Three strictly correlated electrons in a dot of 12 squares

In the continuous plane, the density ρ is constant on unit squares, listed with their lowest corners: A (1,0) 0.9, B (0,1) 0.3, C (1,1) 0.4, D (1,2) 0.2, E (2,2) 0.2, F (3,2) 0.2, G (0,3) 0.2, H (1,3) 0.2, J (2,3) 0.1, K (3,3) 0.1, L (0,4) 0.1, M (1,4) 0.1. Pairs at distance d repel with w = 1/d. V is the least mean repulsion of any plan, a joint distribution of the 3 positions with density ρ.

Bounds on V are rounded outwards (lower ones down, upper ones up). Gaps come from the printed numbers.

With ∫rρ = (4.8, 6) and ∫r²ρ = 27.20, the mean d² of a pair is at most (27.20 − 59.04/3) = 7.52, which would need a fixed centre of mass. As w is falling and convex in d², V ≥ 1.093.

A plan on cell centres becomes a continuous one, with the same distances, when all particles slide together across their cells. This one gives V ≤ 1.445:
probability | cells | d² | repulsion, rounded
0.1 | ABE | 2, 5, 5 | 0.7071 + 0.4472 + 0.4472 = 1.6015
0.1 | ABF | 2, 8, 10 | 0.7071 + 0.3536 + 0.3162 = 1.3769
0.1 | ABJ | 2, 10, 8 | 0.7071 + 0.3162 + 0.3536 = 1.3769
0.2 | ACH | 1, 9, 4 | 1.0000 + 0.3333 + 0.5000 = 1.8333
0.1 | ACM | 1, 16, 9 | 1.0000 + 0.2500 + 0.3333 = 1.5833
0.1 | ADK | 4, 13, 5 | 0.5000 + 0.2774 + 0.4472 = 1.2246
0.1 | ADL | 4, 17, 5 | 0.5000 + 0.2425 + 0.4472 = 1.1897
0.1 | AEG | 5, 10, 5 | 0.4472 + 0.3162 + 0.4472 = 1.2106
0.1 | CFG | 5, 5, 10 | 0.4472 + 0.4472 + 0.3162 = 1.2106

For a lower bound, take any plan and round each coordinate up or down at random, independently and without bias, to a mesh of spacing h. That adds a variance of h²/6 on average, so if w″ ≤ κ the repulsion rises by at most κh²/6 for each pair and axis, or κh² in all. Lowering 1/d to (3c² − d²)/(2c³) for d < c makes κ = 2/c³. Whatever the plan, each cell's weight goes equally to its corners, giving node occupations m. So for any potential u on the nodes, the rounded plan costs at least the mesh bound, Σmu + min(repulsion − Σu), minimized over all their configurations. For h = 1 and c = 2.4, with an optimal u rounded:
y = 0, x = 1, 2: m = 0.225, 0.225; u = 0.298, 0.298
y = 1, x = 0, 1, 2: m = 0.075, 0.4, 0.325; u = 0.327, 0.474, 0.48
y = 2, x = 0, 1, 2, 3, 4: m = 0.075, 0.225, 0.2, 0.1, 0.05; u = 0.318, 0.526, 0.545, 0.369, 0.164
y = 3, x = 0, 1, 2, 3, 4: m = 0.05, 0.15, 0.175, 0.15, 0.075; u = 0.259, 0.412, 0.453, 0.317, 0.129
y = 4, x = 0, 1, 2, 3, 4: m = 0.075, 0.15, 0.1, 0.05, 0.025; u = 0.142, 0.231, 0.231, 0.163, 0.048
y = 5, x = 0, 1, 2: m = 0.025, 0.05, 0.025; u = 0, 0.046, 0.056
Rounded down, Σmu is 1.0932 and the minimum is 0.0520, with particles at (1, 0), (3, 2) and (1, 3).

Finer meshes, with upper bounds from sliding plans across cells of side h (the best of which stands for V in gap/V), give
h | nodes | c | mesh bound | κh², rounded up | V ≥ | V ≤ | gap/V | time
1 | 23 | 2.4 | 1.145 | 0.145 | 1.000 | 1.445 | 35% | 0.01 s
1/2 | 69 | 2 | 1.226 | 0.063 | 1.163 | 1.322 | 12% | 0.05 s
1/3 | 139 | 1.8 | 1.255 | 0.039 | 1.216 | 1.300 | 6.5% | 0.3 s
1/4 | 233 | 1.7 | 1.266 | 0.026 | 1.240 | 1.294 | 4.2% | 1 s
1/6 | 493 | 1.6 | 1.2756 | 0.0136 | 1.2620 | 1.2892 | 2.1% | 10 s

Averages over the finest plan (uncertified):
one electron in | the others' centre | nearest neighbour
A, around (1.5, 0.5) | (1.7, 2.7) | 1.7
B, around (0.5, 1.5) | (2.1, 1.9) | 1.7
C, around (1.5, 1.5) | (1.6, 2.2) | 1.6
D, around (1.5, 2.5) | (2.0, 1.9) | 1.9
E, around (2.5, 2.5) | (0.9, 1.8) | 2.1
F, around (3.5, 2.5) | (1.1, 1.9) | 2.5
G, around (0.5, 3.5) | (2.1, 1.6) | 2.6
H, around (1.5, 3.5) | (1.5, 0.9) | 2.3
J, around (2.5, 3.5) | (1.2, 1.1) | 2.6
K, around (3.5, 3.5) | (1.3, 1.3) | 2.7
L, around (0.5, 4.5) | (1.6, 1.4) | 2.8
M, around (1.5, 4.5) | (1.5, 1.0) | 2.7